Seven quantum particles joined as a tree with five leaves: bounds from springs

Seven distinguishable particles of mass 1 move in the two-dimensional continuum at zero total momentum. They are bonded along 12, 23, 24, 25, 36, 37, and H = Σpᵢ²/2mᵢ + Σ_bonds v(r), with ħ = 1. Bound the ground-state energy E for v = −1/r and v = r.

Bounds are rounded outwards (lower ones down, upper ones up), and the constants in their formulas in the safe direction. Percentages come from the printed numbers.

If the kinetic energy is at least Σap², with each p conjugate to its bond, then E is at least the sum of the lowest levels e(a) of ap² + v. The naive split divides each particle's 1/2m equally among its bonds. Any springs kr²/2 on the bonds give a split that wastes nothing: if their ground state has ⟨r²⟩ = D on a bond, then a = kD²/2 and p = Σₗ⟨rₗ·r⟩pₗ/⟨r²⟩ (optimized Hall–Post). In the tables D, a and e are rounded down in turn, and sums count each bond of a row. For k = 1 the normal modes' z = ω² solve (z − 1)³(z³ − 9z² + 21z − 7) = 0, and are 0.398, 1, 1, 1, 3.34, 5.26, so Σω = ΣD ≈ 7.75.
bonds | naive a | D | a
12, 24, 25 | 1/2 + 1/8 = 5/8 | 1.30486 | 0.85132
23 | 1/8 + 1/6 = 7/24 | 1.18628 | 0.70363
36, 37 | 1/6 + 1/2 = 2/3 | 1.32582 | 0.87889

For v = −1/r, scaling gives e(a) = −1/a. The best springs obey k ∝ 1/D^(3/2), solved by iteration (0.06 s) and rounded.
bond | naive e | e at k = 1 | tuned k | D | a | e
12 (×3) | −1.6000 | −1.1747 | 0.7 | 1.5515 | 0.8425 | −1.1870
23 | −3.4286 | −1.4213 | 1 | 1.2252 | 0.7505 | −1.3325
36 (×2) | −1.5000 | −1.1378 | 0.65 | 1.6303 | 0.8638 | −1.1577
Summing over bonds gives E ≥ −11.2286 (naive), −7.2210 (k = 1) and −7.2089 (tuned k). Parabolas α + 0.298 kr²/2 that touch v lie above it, so envelope theory gives Σα + Σω ≤ −5.4065 + 6.6030 × √0.298, and E ≤ −1.8019. A Gaussian with variances sD has ⟨H⟩ ≤ 1.6508/s − 6.1139/√s, so E ≤ −5.6608 at s = 0.292. Write it as exp(−ρ²/4s). Any function of this hyperradius ρ sees at most −0.55027∇² − 19.822/ρ in 12 dimensions, the operator that reproduces those terms, so E ≤ −5.9011. On a tree, a product of two-body ground states has no cross terms, so E ≤ 6 e(1) ≤ −6.0000.
Thus −7.2089 ≤ E ≤ −6.0000. Relative to the best upper bound, the three splits fall short by 87%, 20% and 20%, and the envelope misses by 70%. Tuning the springs closes under 1% of the gap left at k = 1.

For v = r, scaling gives e(a) ≥ 1.73721 a^(1/3). The best springs obey k ∝ 1/√D, solved by iteration (0.06 s) and rounded.
bond | naive e | e at k = 1 | tuned k | D | a | e
12 (×3) | 1.4852 | 1.64645 | 0.94 | 1.34471 | 0.84987 | 1.64551
23 | 1.1520 | 1.54513 | 1 | 1.19310 | 0.71174 | 1.55105
36 (×2) | 1.5175 | 1.66404 | 0.93 | 1.37295 | 0.87652 | 1.66254
Summing over bonds gives E ≥ 8.6426 (naive), 9.81256 (k = 1) and 9.81266 (tuned k). Parabolas α + 0.891 kr²/2 that touch v lie above it, so envelope theory gives Σα + Σω ≤ 3.5590 + 7.5389 × √0.891, and E ≤ 10.6752. A Gaussian with variances sD has ⟨H⟩ ≤ 1.8848/s + 8.6662 √s, so E ≤ 9.8494 at s = 0.574. Functions of its hyperradius see at most −0.62827∇² + 2.5544 ρ in 12 dimensions, so E ≤ 9.8407. On a tree, a product of two-body ground states has no cross terms, so E ≤ 6 e(1) ≤ 10.4234, as e(1) ≤ 1.73722.
Thus 9.81266 ≤ E ≤ 9.8407. Relative to the best upper bound, the three splits fall short by 12%, 0.29% and 0.28%, and the envelope misses by 8.5%. Tuning the springs closes under 1% of the gap left at k = 1.